Effective mass along ∇x from the ground state's density, in a tetragonal lattice with space group P4/nbm

In the infinite continuum, H = −∇² + (∇²√ρ)/√ρ has ground state √ρ, where

ρ = 1 − 0.35 C₁ − 0.5 C₂
C₁ = cos z
C₂ = sin 2x cos y sin z − cos x sin 2y sin z

The coordinates are the phases of the reciprocal basis vectors, in which ∇² = ∂x² + ∂y² + 0.75∂z². For small k along ∇x the lowest band is φ|k|². Bound φ = m/m*, which is also a mean-field condensate's superfluid fraction at this density.

Bounds are rounded outwards (lower ones down, upper ones up). Percentages come from the printed numbers.

For periodic u, the state √ρ exp(iκ(x + u)) has energy κ²J, where J = ⟨ρ|∇(x + u)|²⟩ is a mean over the cell. The best u is exact to order κ², so φ = min J. Subdividing the cell proves 0.15 ≤ ρ ≤ 1.85, so φ ≥ 0.15. By Cauchy–Schwarz, any conserved current also gives a lower bound. A uniform one gives φ ≥ 1/⟨1/ρ⟩ ≥ 0.84, and straight streamlines (Leggett) the mean of each line's harmonic mean, φ ≥ 0.92. At fixed x, ρ averages to 1, so no u(x) improves on φ ≤ 1.

Any u has a residual r = ∇·ρ∇(x + u), and correcting it would lower J by exactly ⟨r (−∇·ρ∇)⁻¹ r⟩. Replacing ρ there by its extremes puts the minimum between J − R/0.15 and J − R/1.85, where R = ⟨r (−∇²)⁻¹ r⟩. These 20 waves are needed, with −∇²f = tf:

wave | t | mean square
f₁ = cos 2x cos y sin z | 5.75 | 1/8
f₂ = sin x sin 2y sin z | 5.75 | 1/8
f₃ = cos x sin y | 2 | 1/4
f₄ = sin 2x | 4 | 1/2
f₅ = cos x sin y cos 2z | 5 | 1/8
f₆ = sin 2x cos 2z | 7 | 1/4
f₇ = cos 2x cos y sin 2z | 8 | 1/8
f₈ = sin x sin 2y sin 2z | 8 | 1/8
f₉ = cos 3x sin y | 10 | 1/4
f₁₀ = cos x sin 3y | 10 | 1/4
f₁₁ = cos 3x sin y cos 2z | 13 | 1/8
f₁₂ = cos x sin 3y cos 2z | 13 | 1/8
f₁₃ = sin 4x | 16 | 1/2
f₁₄ = cos 3x sin 3y | 18 | 1/4
f₁₅ = sin 4x cos 2z | 19 | 1/4
f₁₆ = sin 4x cos 2y | 20 | 1/4
f₁₇ = sin 2x cos 4y | 20 | 1/4
f₁₈ = cos 3x sin 3y cos 2z | 21 | 1/8
f₁₉ = sin 4x cos 2y cos 2z | 23 | 1/8
f₂₀ = sin 2x cos 4y cos 2z | 23 | 1/8

∇x·∇C₁ = 0 and ∇x·∇C₂ = 2 f₁ + f₂. So u = 0 has r = −f₁ − 0.5 f₂ and R = 1²×(1/8)/5.75 + 0.5²×(1/8)/5.75 ≈ 0.027174, giving 0.818 ≤ φ ≤ 0.986, which gains nothing from below. Next vary u in f₁ and f₂.

−∇·(C₁∇f₁) = (13/4) f₇
−∇·(C₂∇f₁) = −(1/8) f₃ + (5/16) f₅ − (5/8) f₉ − (5/8) f₁₀ + (13/16) f₁₁ + (13/16) f₁₂ + f₁₃ − (9/8) f₁₄ − (19/16) f₁₅ + (5/4) f₁₆ + (21/16) f₁₈ − (23/16) f₁₉
−∇·(C₁∇f₂) = (13/4) f₈
−∇·(C₂∇f₂) = (1/8) f₃ − (1/4) f₄ − (5/16) f₅ + (7/16) f₆ − (5/8) f₉ + (5/8) f₁₀ + (13/16) f₁₁ − (13/16) f₁₂ − (9/8) f₁₄ + (5/4) f₁₇ + (21/16) f₁₈ − (23/16) f₂₀

With coefficients c₁ and c₂, J = 1 + 0.25 c₁ + 0.125 c₂ + 0.71875 c₁² + 0.71875 c₂². Near its minimum, u = −0.17 f₁ − 0.09 f₂ has J ≈ 0.9728 and
r = −0.0225 f₁ + 0.0175 f₂ + 0.005 f₃ + 0.01125 f₄ − 0.0125 f₅ − 0.0196875 f₆ − 0.193375 f₇ − 0.102375 f₈ + 0.08125 f₉ + 0.025 f₁₀ − 0.105625 f₁₁ − 0.0325 f₁₂ − 0.085 f₁₃ + 0.14625 f₁₄ + 0.1009375 f₁₅ − 0.10625 f₁₆ − 0.05625 f₁₇ − 0.170625 f₁₈ + 0.1221875 f₁₉ + 0.0646875 f₂₀.
Then R ≈ 0.00222 (its largest parts being 26% from f₇, 13% from f₁₄ and 10% from f₁₃), so 0.958 ≤ φ ≤ 0.972. The best u has the symmetry of ∇x·∇ρ, and all such waves up to a cutoff give:

symmetrized waves in u | J ≤ | φ ≥ | φ ≤ | width/(1 − φ) | time
9 with t ≤ 5.75 | 0.973 | 0.957 | 0.972 | 50% | 11 ms
22 with t ≤ 10.75 | 0.9718 | 0.9624 | 0.9711 | 29% | 16 ms
51 with t ≤ 19.75 | 0.9708 | 0.9667 | 0.9705 | 13% | 2 ms
113 with t ≤ 32 | 0.97008 | 0.96939 | 0.97002 | 2.1% | 9 ms
251 with t ≤ 55.75 | 0.96995 | 0.96981 | 0.96994 | 0.43% | 17 ms
445 with t ≤ 81.75 | 0.969923 | 0.969894 | 0.969921 | 0.090% | 27 ms

So 1.031011 ≤ m*/m ≤ 1.031041. Second order in ρ − 1 gives 1 − 0.027174, which is provably too high, by about 9.7% of 1 − φ. Along ∇z, φ lies in [0.9261, 0.9262], so that direction is heavier.

Changing the modulation gives:

ρ | second order | certified φ
1 − 0.175 C₁ − 0.25 C₂ | 0.9932 | [0.9930, 0.9931]
1 − 0.5 C₂ | 0.9728 | [0.9710, 0.9711]
1 − 0.35 C₁ | 1 | 1